Glauber dynamics of the three-state Potts model on the star lattice 3.12.12

Every site of the star lattice 3.12.12 (each site has 2 triangle bonds and 1 linking bond) has a colour a, b or c. A configuration's weight has a factor 2 per bond with equal colours and 1/2 per a. At rate 1 each site is redrawn given the rest. Bound the generator's least nonzero decay rate Δ, for all large periodic systems whose sides are multiples of 6 cells.

All bounds and ranges are rounded outwards (lower limits down, upper ones up). The percentage width comes from the printed bounds.

Dobrushin's bound. A one-site difference between two coupled copies heals at rate 1. It spreads to a neighbour no faster than its influence, the total variation by which it changes that neighbour's law. So Δ ≥ 1 − Σ influence. Throughout, outside neighbours are treated as independent, even if shared or adjacent, which only adds cases. A site's law, as one neighbour (the partner) changes, with one row for each value of its odds, up to symmetry:
other neighbours | odds a:b:c without the partner | odds if the partner is a, b, c | influence
triangle bond:
triangle a, linking a | 2:1:1 | 4:1:1, 2:2:1, 2:1:2 | 4/15
triangle b, linking c | 1:4:4 | 1:2:2, 1:8:4, 1:4:8 | 4/13
triangle b, linking b | 1:8:2 | 1:4:1, 1:16:2, 1:8:4 | 56/247
linking bond:
triangle aa | 2:1:1 | 4:1:1, 2:2:1, 2:1:2 | 4/15
triangle bc | 1:4:4 | 1:2:2, 1:8:4, 1:4:8 | 4/13
triangle bb | 1:8:2 | 1:4:1, 1:16:2, 1:8:4 | 56/247
Here 1 − (2·4/13 + 1·4/13) gives Δ ≥ 1/13.

Pairs. Minus the generator is a sum H of projectors hₓ = 1 − (conditional average over site x), which commute unless adjacent, so H² ≥ H + Σ{h,h′} over bonds. Also {h,h′} ≥ −c(h + h′), with c the two sites' maximal correlation given the rest. The largest distinct values:
bond | their odds without each other | joint weights | c²
triangle | 1:4:4, 1:4:4 | [[1,2,2], [2,16,8], [2,8,16]] | 16/169
linking | 1:4:4, 1:4:4 | [[1,2,2], [2,16,8], [2,8,16]] | 16/169
So the largest c on each bond equals the largest influence, and this gains nothing on Dobrushin.

The coefficient of h may depend on the other sites, which h leaves alone. An exact check shows {h,h′} + ah + a′h′ ≥ 0 with these a, listed by the site's odds without its partner, for partner a, b, c:
linking bond: 2:1:1 → 0.27, 0.27, 0.27; 1:2:1 → 0.28, 0.29, 0.23; 1:8:2 → 0.25, 0.27, 0.21; 1:4:4 → 0.36, 0.31, 0.31; 1:2:8 → 0.25, 0.21, 0.27; 1:1:2 → 0.28, 0.23, 0.29
triangle bond: 2:1:1 → 0.27, 0.27, 0.27; 1:2:1 → 0.28, 0.29, 0.23; 1:8:2 → 0.25, 0.27, 0.21; 1:4:4 → 0.36, 0.31, 0.31; 1:2:8 → 0.25, 0.21, 0.27; 1:1:2 → 0.28, 0.23, 0.29
Over its bonds, a site's a add up, for example, to 0.23 + 0.36 + 0.23 = 0.82 amid triangle ab, linking c; 0.23 + 0.23 + 0.36 = 0.82 amid triangle ac, linking b; 0.21 + 2·0.31 = 0.83 amid triangle bb, linking c; 0.36 + 0.23 + 0.23 = 0.82 amid triangle bc, linking a; 0.31 + 0.21 + 0.31 = 0.83 amid triangle bc, linking b; 0.31 + 0.31 + 0.21 = 0.83 amid triangle bc, linking c; 0.21 + 2·0.31 = 0.83 amid triangle cc, linking b. The largest possible sum is 0.83, so Δ ≥ 0.17.

Clusters. A semidefinite program shares the products in H² among the bonds and the connected sets of k sites, so that each set's Σb{h,h′} + Σah is ≥ 0 for every boundary. Then Δ ≥ 1 − Σa, summed over the sets that contain a site.
k | shapes | boundary cases | Δ ≥ (each a constant) | Δ ≥ (each a depends on the neighbours) | unknowns in the latter | seconds
2 | 2 | 42 | 0.0769 | 0.191 | 36 | 0.07
3 | 2 | 160 | 0.189 | 0.229 | 121 | 3
Without the positive products of non-neighbours, k = 3 gives 0.227.

Upper bound. Δ ≤ ⟨H²⟩/⟨H⟩ for any test function. Take Σεₓuₓ, with u = 0, 1, −1 on a, b, c and ε of one sign. With dₓ = hₓuₓ, the ratio is 1 + 2Σ_bonds Re(ε*ε′)⟨dd′⟩/Σ_sites |ε|²⟨d²⟩. Each average lies between its extremes over all boundary conditions of a surrounding patch:
patch | ⟨d²⟩ | ⟨dd′⟩ triangle | ⟨dd′⟩ linking | Δ ≤
6 sites (0.02 s) | 0.619 to 0.676 | −0.172 to −0.157 | −0.162 to −0.148 | 0.317
10 sites (0.05 s) | 0.639 to 0.656 | −0.169 to −0.162 | −0.159 to −0.154 | 0.272
12 sites (0.3 s) | 0.643 to 0.653 | −0.167 to −0.164 | −0.158 to −0.154 | 0.262
Per cell, the last is 1 + (−12·0.164 − 6·0.154)/(6·0.653). So 0.229 ≤ Δ ≤ 0.262, a width of 13% of the upper bound.